Two spinless fermions in a tilted box, in one dimension

Two spinless fermions (ħ = m = 1) move in the continuum between hard walls at x = ±2, in the potential v(x) = 0.2x. They have the Gaussian repulsion w(r) = exp(−4r²). E is the lowest level, and E′ the second level.

Bounds, including those on one-particle levels and Onsager's cost, are rounded outwards (lower ones down, upper ones up). Gaps come from the printed numbers.

The lowest one-particle levels are:
orbital | free wavenumber | energy to first order in v | certified at least
1 | (1/4)π | 0.3084 + 0 | 0.2862
2 | (1/2)π | 1.2337 + 0 | 1.2401
3 | (3/4)π | 2.7758 + 0 | 2.7798
4 | π | 4.9348 + 0 | 4.9372
Dropping w gives E ≥ 0.2862 + 1.2401 = 1.5263.

Onsager: w is positive definite, so the two particles with countercharges 0.6 and 0.6 at −1 and 0.75 have energy ≥ 0, self-terms included. In place of their repulsion, v gains 0.6w(|x + 1|) + 0.6w(|x − 0.75|), at a cost of ½(2 + 0.6² + 0.6²)w(0) + 0.36w(1.75) ≤ 1.361. The new levels give E ≥ 0.590 + 1.632 − 1.361 = 0.861, worse than dropping w.

A preliminary trial state gives E ≤ 1.57. Bazley's inequality w ≥ P[P(w + c)⁻¹P]⁻¹P − c holds for any projection P and shift c > 0. If P keeps the orbital products with energy under the cutoff 1.57 + c, all others stay at or above 1.57, and a finite matrix gives the bound. For the orbitals (1,2) alone, ⟨w⟩ ≈ 0.217 − 0.180 ≈ 0.037 would become 1/0.9721 − 1 ≈ 0.029 at c = 1. The cutoff 2.57 keeps one state and gives 1.555. The final trial state's main configurations in the first eight orbitals have these uncertified weights.
orbitals | energy | in that matrix's lowest state | in the final trial state
(1,2) | 0.2862 + 1.2401 = 1.5263 | 1.0000 | 0.9995
(2,3) | 1.2401 + 2.7798 = 4.0199 | left out | 0.0003
all others | – | under 0.0005 | 0.0002

Rayleigh–Ritz gives upper bounds, and gaps are relative to w's effect, 0.0355.
c | cutoff | states | lower | upper | gap | time
1 | 2.57 | 1 | 1.5551 | 1.5637 | 24% | 40 ms
3 | 4.57 | 3 | 1.5598 | 1.5628 | 8.5% | 40 ms
10 | 11.57 | 10 | 1.56158 | 1.56221 | 1.8% | 40 ms
30 | 31.57 | 32 | 1.561797 | 1.561824 | 0.076% | 40 ms
At the fixed cutoff 11.57, c = 0.5 gives 1.55485, c = 5 gives 1.56101, c = 10 gives 1.56158 and c = 11 gives only the omitted states' 11.57 − 11 = 0.57. Altogether 1.561797 ≤ E ≤ 1.561824.

The same method encloses the other states.
state | bound without w | main orbitals and weight | lower | upper | minus E
second level | 3.0660 | (1,3), over 99% | 3.130292 | 3.130328 | [1.568468, 1.568531]
third level | 4.0199 | (2,3), over 99% | 4.090196 | 4.090277 | [2.528372, 2.528480]

Other repulsions give:
w | E | E′ − E
0.1 exp(−4r²) | [1.53007, 1.53008] | [1.54264, 1.54266]
0.25 exp(−4r²) | [1.53556, 1.53557] | [1.54706, 1.54709]
0.5 exp(−4r²) | [1.54453, 1.54455] | [1.55431, 1.55435]
1.5 exp(−4r²) | [1.57821, 1.57828] | [1.58212, 1.58227]